Kambe's coupling scheme for a Heisenberg magnet on a graph of six sites and 15 bonds

Site i has spin sᵢ and spin vector Sᵢ (ħ = 1). Find the lowest eigenvalue E₀, and the fields h at which the magnetization jumps when −hΣᵢ Sᵢᶻ is added, for
  (a) H = 4S₁·S₂ + S₁·S₃ + S₁·S₄ + 2S₁·S₅ + 2S₁·S₆ + S₂·S₃ + S₂·S₄ + 2S₂·S₅ + 2S₂·S₆ + 2S₃·S₄ + 2S₃·S₅ + 2S₃·S₆ + 2S₄·S₅ + 2S₄·S₆ + 2S₅·S₆, with all spins 1
  (b) H = −S₁·S₂ + 5S₁·S₃ + 5S₁·S₄ + 2S₁·S₅ + 2S₁·S₆ + 5S₂·S₃ + 5S₂·S₄ + 2S₂·S₅ + 2S₂·S₆ + S₃·S₄ + 2S₃·S₅ + 2S₃·S₆ + 2S₄·S₅ + 2S₄·S₆ + 2S₅·S₆, with all spins 1/2
  (c) H = 2S₁·S₂ + 3S₁·S₃ + 3S₁·S₄ + 3S₁·S₅ + 3S₁·S₆ + 3S₂·S₃ + 3S₂·S₄ + 3S₂·S₅ + 3S₂·S₆ − 2S₃·S₄ + 3S₃·S₅ + 3S₃·S₆ + 3S₄·S₅ + 3S₄·S₆ + 4S₅·S₆, with all spins 1/2
  (d) H = 2S₁·S₂ + S₁·S₃ + S₁·S₄ + 3S₁·S₅ + 3S₁·S₆ + S₂·S₃ + S₂·S₄ + 3S₂·S₅ + 3S₂·S₆ + 2S₃·S₄ + 3S₃·S₅ + 3S₃·S₆ + 3S₄·S₅ + 3S₄·S₆ − 2S₅·S₆, with all spins 1/2

(a) Let A = S₁ + S₂, B = S₃ + S₄, C = A + B, D = S₅ + S₆, S = C + D. Then
  H = 4S₁·S₂ + 2S₃·S₄ + A·B + 2S₅·S₆ + 2C·D = (3/2)A² + (1/2)B² − (1/2)C² + S² − 16.
These squares commute, a group of spin p has the square p(p + 1), and only the triangle rule ties their spins. For each spin of each group, keep the least sum of the terms within it, with the spins of its two parts that reach it:
  For A, spin 0 gives 0; 1 gives 3; 2 gives 9
  For B, spin 0 gives 0; 1 gives 1; 2 gives 3
  For C, spin 0 from (0, 0) gives 0; 1 from (0, 1) gives 1 − 1 = 0; 2 from (0, 2) gives 3 − 3 = 0; 3 from (1, 2) gives 3 + 3 − 6 = 0; 4 from (2, 2) gives 9 + 3 − 10 = 2
  For D, spin 0 gives 0; 1 gives 0; 2 gives 0
  For S, spin 0 from (0, 0) gives 0; 1 from (0, 1) gives 2; 2 from (0, 2) gives 6; 3 from (1, 2) gives 12; 4 from (2, 2) gives 20; 5 from (3, 2) gives 30; 6 from (4, 2) gives 2 + 42 = 44

So E₀ = −16, at total spin 0. Minimizing each square separately would give −26, 63% too low. The slopes of the lower convex hull of the last line are the fields: the magnetization jumps to 1 at h = 2, to 2 at h = 4, to 3 at h = 6, to 4 at h = 8, to 5 at h = 10 and to 6 at h = 14.

(b) With the same groups,
  H = −S₁·S₂ + S₃·S₄ + 5A·B + 2S₅·S₆ + 2C·D = −3A² − 2B² + (3/2)C² + S² − 3/2.
The least partial sums are
  For A, spin 0 gives 0; 1 gives −6
  For B, spin 0 gives 0; 1 gives −4
  For C, spin 0 from (1, 1) gives −6 − 4 = −10; 1 from (1, 1) gives −6 − 4 + 3 = −7; 2 from (1, 1) gives −6 − 4 + 9 = −1
  For D, spin 0 gives 0; 1 gives 0
  For S, spin 0 from (0, 0) gives −10; 1 from (0, 1) gives −10 + 2 = −8; 2 from (1, 1) gives −7 + 6 = −1; 3 from (2, 1) gives −1 + 12 = 11

So E₀ = −10 − 3/2 = −23/2, at total spin 0. Every square is at its own optimum. The magnetization jumps to 1 at h = 2, to 2 at h = 7 and to 3 at h = 12.

(c) With the same groups,
  H = 2S₁·S₂ − 2S₃·S₄ + 3A·B + 4S₅·S₆ + 3C·D = −(1/2)A² − (5/2)B² + (1/2)D² + (3/2)S² − 3.
The least partial sums are
  For A, spin 0 gives 0; 1 gives −1
  For B, spin 0 gives 0; 1 gives −5
  For C, spin 0 from (1, 1) gives −1 − 5 = −6; 1 from (1, 1) gives −1 − 5 = −6; 2 from (1, 1) gives −1 − 5 = −6
  For D, spin 0 gives 0; 1 gives 1
  For S, spin 0 from (0, 0) gives −6; 1 from (1, 0) gives −6 + 3 = −3; 2 from (2, 0) gives −6 + 9 = 3; 3 from (2, 1) gives −6 + 1 + 18 = 13

So E₀ = −6 − 3 = −9, at total spin 0. Every square is at its own optimum. The magnetization jumps to 1 at h = 3, to 2 at h = 6 and to 3 at h = 10.

(d) With the same groups,
  H = 2S₁·S₂ + 2S₃·S₄ + A·B − 2S₅·S₆ + 3C·D = (1/2)A² + (1/2)B² − C² − (5/2)D² + (3/2)S² − 3/2.
The least partial sums are
  For A, spin 0 gives 0; 1 gives 1
  For B, spin 0 gives 0; 1 gives 1
  For C, spin 0 from (0, 0) gives 0; 1 from (0, 1) gives 1 − 2 = −1; 2 from (1, 1) gives 1 + 1 − 6 = −4
  For D, spin 0 gives 0; 1 gives −5
  For S, spin 0 from (1, 1) gives −1 − 5 = −6; 1 from (2, 1) gives −4 − 5 + 3 = −6; 2 from (2, 1) gives −4 − 5 + 9 = 0; 3 from (2, 1) gives −4 − 5 + 18 = 9

So E₀ = −6 − 3/2 = −15/2, at total spin 0 or 1. Minimizing each square separately would give −25/2, 67% too low. The magnetization jumps to 2 at h = 6 and to 3 at h = 9.